A particle in a polyomino of 16 squares with four partitions

· A B · ·
C D E F ·
G H I J K
L M N O P

A to P are unit squares. Walls of zero thickness stand between A and B, between D and E, between E and I and between J and O. Bound the lowest eigenvalue λ of the continuum −∇² in the lettered region, with ψ = 0 on its walls. Where is the coarse lower bound's slack?

Bounds are rounded outwards (lower ones down, upper ones up). Gaps come from the printed bounds.

Enlarging the region lowers λ, so the enclosing 5×4 box gives λ ≥ π²(1/25 + 1/16) ≥ 1.011. Rounding it into a disc of the same area 16 also lowers it (Faber–Krahn), so λ ≥ 2.4048²π/16 ≥ 1.135. Along a wall-to-wall chord of length ℓ, the kinetic energy is at least π²/ℓ² per unit probability. Summed over the axis-parallel chords through a point, 1/ℓ² is 1/25 + 1/16 = 41/400 in H and M; 1/25 + 1/9 = 34/225 in G and L; 1/25 + 1/4 = 29/100 in I, J, K, N and P; 1/16 + 1/4 = 5/16 in D; 1/9 + 1/4 = 13/36 in C; 1/4 + 1/4 = 1/2 in E and F; and no less in A, B and O. So λ ≥ 41π²/400 ≥ 1.011.

The inscribed 2×3 rectangle CDGHLM gives λ ≤ 13π²/36 ≤ 3.565. A better trial state mixes the normalized ground states of four rectangles, each extended by zero: u₁ on CDGHLM (2×3, level 3.565), u₂ on GHILMN (3×2, level 3.565), u₃ on GHIJK (5×1, level 10.27) and u₄ on ADHM (1×4, level 10.49). Where they overlap, (∫uᵢuⱼ, ∫∇uᵢ·∇uⱼ) is (0.656, 1.44) for u₁u₂; (0.326, 0.487) for u₁u₃; (0.534, 1.65) for u₁u₄; (0.439, 1.26) for u₂u₃; (0.429, 0.737) for u₂u₄; (0.264, 0.268) for u₃u₄. These are rounded to the safe side, and ψ = 10u₁ + 10u₂ + u₃ + u₄ has ∫ψ² ≥ 368.288 and ∫|∇ψ|² ≤ 1104.976, so λ ≤ 3.001.

Hersch's method gives each shared edge its own number p, and adds p∫ψ² over that edge to the energy on one side and −p∫ψ² on the other, which changes nothing in total. Each square then separates into intervals with these Robin coefficients at their ends (∞ at walls), and λ is at least the lowest square's level. The table gives each interval's two coefficients and its ground state, with rounded constants and coordinates measured within the square, and adds up the exact levels, each rounded down.

square | x ends: ground state | y ends: ground state | level ≥
A | (∞, ∞): sin(πx) | (−2.74, ∞): sinh(2.72(1−y)) | 9.869 − 7.378 = 2.491
B | (∞, ∞): sin(πx) | (−2.74, ∞): sinh(2.72(1−y)) | 9.869 − 7.378 = 2.491
C | (∞, −0.56): sin(1.10x) | (−0.54, ∞): sin(1.12(1−y)) | 1.209 + 1.259 = 2.468
D | (0.56, ∞): sin(1.86(1−x)) | (−1.13, 2.74): sinh(0.994(1−y) + 0.38) | 3.470 − 0.988 = 2.482
E | (∞, −1.93): sinh(1.83x) | (∞, 2.74): sin(2.42y) | −3.364 + 5.848 = 2.484
F | (1.93, ∞): sin(2.27(1−x)) | (−1.77, ∞): sinh(1.64(1−y)) | 5.173 − 2.697 = 2.476
G | (∞, −0.45): sin(1.22x) | (0.53, 0.54): cos(0.990y − 0.49) | 1.479 + 0.981 = 2.460
H | (0.45, 0.91): cos(1.09x − 0.39) | (0.4, 1.13): cos(1.13y − 0.34) | 1.184 + 1.271 = 2.455
I | (−0.91, 1.59): sinh(0.794(1−x) + 0.55) | (0.34, ∞): sin(1.76(1−y)) | −0.630 + 3.102 = 2.472
J | (−1.59, 1.49): cosh(1.59(1−x) + 1.7) | (∞, 1.77): sin(2.24y) | −2.543 + 5.015 = 2.472
K | (−1.49, ∞): sinh(1.27(1−x)) | (0.99, ∞): sin(2.03(1−y)) | −1.623 + 4.102 = 2.479
L | (∞, −0.57): sin(1.09x) | (∞, −0.53): sin(1.13y) | 1.184 + 1.284 = 2.468
M | (0.57, 0.37): cos(0.929x − 0.55) | (∞, −0.4): sin(1.26y) | 0.863 + 1.598 = 2.461
N | (−0.37, 2.69): sin(0.855(1−x) + 0.31) | (∞, −0.34): sin(1.32y) | 0.730 + 1.738 = 2.468
O | (−2.69, 0.01): cosh(2.71(1−x) + 0.0037) | (∞, ∞): sin(πy) | −7.364 + 9.869 = 2.505
P | (−0.01, ∞): sin(1.56(1−x)) | (∞, −0.99): sin(0.173y) | 2.447 + 0.029 = 2.476

Hence λ ≥ 2.455, set by H. Subdividing tightens this. Each row below uses the optimal p on its grid for the lower bound, and Rayleigh–Ritz with piecewise biquadratic functions for the upper one. Graded parts grow as 1:3:5:… from both ends.

parts per side | numbers p | functions | lower | upper | gap/upper | time
1 | 19 | 38 | 2.463 | 2.677 | 8.0% | 9 ms
2 equal | 102 | 204 | 2.536 | 2.650 | 4.3% | 20 ms
4 equal | 460 | 920 | 2.584 | 2.640 | 2.1% | 50 ms
8 equal | 1944 | 3888 | 2.608 | 2.635 | 1.0% | 0.2 s
8 graded | 1944 | 3888 | 2.619 | 2.632 | 0.49% | 0.2 s
16 graded | 7984 | 15968 | 2.6274 | 2.6312 | 0.14% | 0.9 s

The certificate's 2.455 closes 88% of the gap between Faber–Krahn's 1.135 and the upper bound 2.6312.

With undivided squares, the best p makes all 16 levels equal, and their Lagrange multipliers act as probabilities. On the best trial state the 16 inequalities have a total slack of 2.6312 − 2.463 ≈ 0.17. The shares, uncertified, are:

square | multiplier | trial probability | slack
H | 34.9% | 35.5% | 51.1%
M | 15.3% | 17.0% | 2.3%
G | 14.0% | 16.0% | 1.5%
I | 10.0% | 7.9% | 15.8%
D | 7.3% | 6.6% | 10.7%
N | 7.6% | 6.1% | 8.4%
L | 4.7% | 6.0% | 0.1%
C | 4.7% | 4.5% | 1.4%
J | 0.7% | 0.2% | 5.5%
O | 0.3% | 0.1% | 2.0%
A | 0.2% | 0.1% | 0.8%
the other five together | 0.3% | <0.1% | 0.4%